A particle in a wavy disc with the harmonics 4, 5 and 6

A hard wall follows (0.8ρ cos t, ρ sin t), with ρ = 1 − 0.05 cos 4t + 0.05 cos 5t + 0.05 cos 6t. Bound the lowest eigenvalue λ of the continuum −∇² inside.

Bounds, including those on the sums u and v, are rounded outwards (lower ones down, upper ones up). Percentages come from the printed bounds.

The area is 0.803π, so Faber–Krahn gives λ ≥ 7.201. In polar coordinates, these two sums solve −∇²ψ = k²ψ exactly, for k = 2.71 and 2.82:

u = J₀(2.71r) + 0.01 J₁(2.71r) cos θ − 0.37 J₂(2.71r) cos 2θ + 0.17 J₃(2.71r) cos 3θ − 0.31 J₄(2.71r) cos 4θ + 3.4 J₅(2.71r) cos 5θ + 16 J₆(2.71r) cos 6θ
v = J₀(2.82r) − 0.01 J₁(2.82r) cos θ − 0.27 J₂(2.82r) cos 2θ + 0.17 J₃(2.82r) cos 3θ − 0.27 J₄(2.82r) cos 4θ + 3.1 J₅(2.82r) cos 5θ + 11 J₆(2.82r) cos 6θ

Along the part of the wall that symmetry doesn't repeat, with each term rounded to three decimals and left out if that gives zero:

t | r, θ | u on the wall | v on the wall
0° | 0.840, 0.0° | 0.068 + 0.005 − 0.152 + 0.030 − 0.017 + 0.043 + 0.040 = 0.017 | 0.019 − 0.005 − 0.115 + 0.033 − 0.017 + 0.047 + 0.034 = −0.004
15° | 0.805, 18.5° | 0.120 + 0.005 − 0.116 + 0.015 − 0.004 − 0.002 − 0.011 = 0.007 | 0.072 − 0.005 − 0.088 + 0.017 − 0.004 − 0.002 − 0.010 = −0.020
30° | 0.796, 35.8° | 0.134 + 0.005 − 0.045 − 0.008 + 0.011 − 0.034 − 0.024 = 0.039 | 0.086 − 0.004 − 0.034 − 0.009 + 0.011 − 0.037 − 0.021 = −0.008
45° | 0.919, 51.3° | −0.043 + 0.003 + 0.036 − 0.033 + 0.020 − 0.015 + 0.041 = 0.009 | −0.093 − 0.003 + 0.027 − 0.036 + 0.020 − 0.016 + 0.035 = −0.066
60° | 1.049, 65.2° | −0.203 + 0.002 + 0.115 − 0.046 + 0.006 + 0.097 + 0.117 = 0.088 | −0.246 − 0.001 + 0.085 − 0.049 + 0.005 + 0.104 + 0.100 = −0.002
75° | 1.011, 77.9° | −0.160 + 0.001 + 0.160 − 0.026 − 0.020 + 0.086 − 0.033 = 0.008 | −0.205 − 0.001 + 0.118 − 0.028 − 0.020 + 0.093 − 0.029 = −0.072
90° | 0.900, 90.0° | −0.018 + 0.162 − 0.021 − 0.059 = 0.064 | −0.067 + 0.122 − 0.021 − 0.051 = −0.017
105° | 0.915, 102.1° | −0.039 − 0.001 + 0.150 + 0.021 − 0.015 − 0.056 − 0.019 = 0.041 | −0.088 + 0.001 + 0.112 + 0.023 − 0.015 − 0.061 − 0.017 = −0.045
120° | 1.002, 114.8° | −0.149 − 0.002 + 0.113 + 0.042 + 0.005 − 0.079 + 0.091 = 0.021 | −0.195 + 0.002 + 0.084 + 0.045 + 0.005 − 0.086 + 0.078 = −0.067
135° | 0.983, 128.7° | −0.126 − 0.003 + 0.038 + 0.038 + 0.025 + 0.020 + 0.059 = 0.051 | −0.173 + 0.003 + 0.028 + 0.041 + 0.025 + 0.022 + 0.050 = −0.004
150° | 0.870, 144.2° | 0.025 − 0.004 − 0.049 + 0.010 + 0.015 + 0.051 − 0.040 = 0.008 | −0.025 + 0.004 − 0.037 + 0.011 + 0.015 + 0.056 − 0.034 = −0.010
165° | 0.784, 161.5° | 0.153 − 0.005 − 0.112 − 0.014 − 0.004 + 0.001 − 0.010 = 0.009 | 0.104 + 0.005 − 0.086 − 0.016 − 0.004 + 0.002 − 0.008 = −0.003
180° | 0.760, 180.0° | 0.190 − 0.006 − 0.135 − 0.024 − 0.012 − 0.027 + 0.023 = 0.009 | 0.142 + 0.006 − 0.104 − 0.026 − 0.012 − 0.030 + 0.020 = −0.004

A fine grid with a bound on the second derivative proves u ≥ 0.0042 and v ≤ −0.0019 on the whole wall. As v(0) = 1, a nodal domain of v lies inside, so λ ≤ 2.82² = 7.9524. If u were negative somewhere inside, that nodal domain would have the level 2.71², and so by Faber–Krahn an area of at least 0.7874π. For r ≤ 0.15, |Jₘ(x)| ≤ (x/2)ᵐ/m! gives u ≥ J₀(0.4065) − 0.010 > 0. The remaining area 0.7805π is too small. So u is positive, and by Barta λ ≥ 2.71² = 7.3441. Linear programs for the coefficients, which must leave a margin for the gaps in the grid, give:

highest order | lower | upper | gap/upper | time
0 | 5.1 | 10.1 | 50% | 0.2 s
1 | 5.35 | 9.66 | 45% | 0.4 s
2 | 6.37 | 8.70 | 27% | 0.3 s
4 | 6.65 | 8.42 | 21% | 0.4 s
7 | 7.42 | 7.90 | 6.1% | 0.7 s
11 | 7.52 | 7.81 | 3.7% | 1.0 s
17 | 7.61 | 7.72 | 1.4% | 1.2 s

The best lower bound, 7.61, beats Faber–Krahn by 5.7%.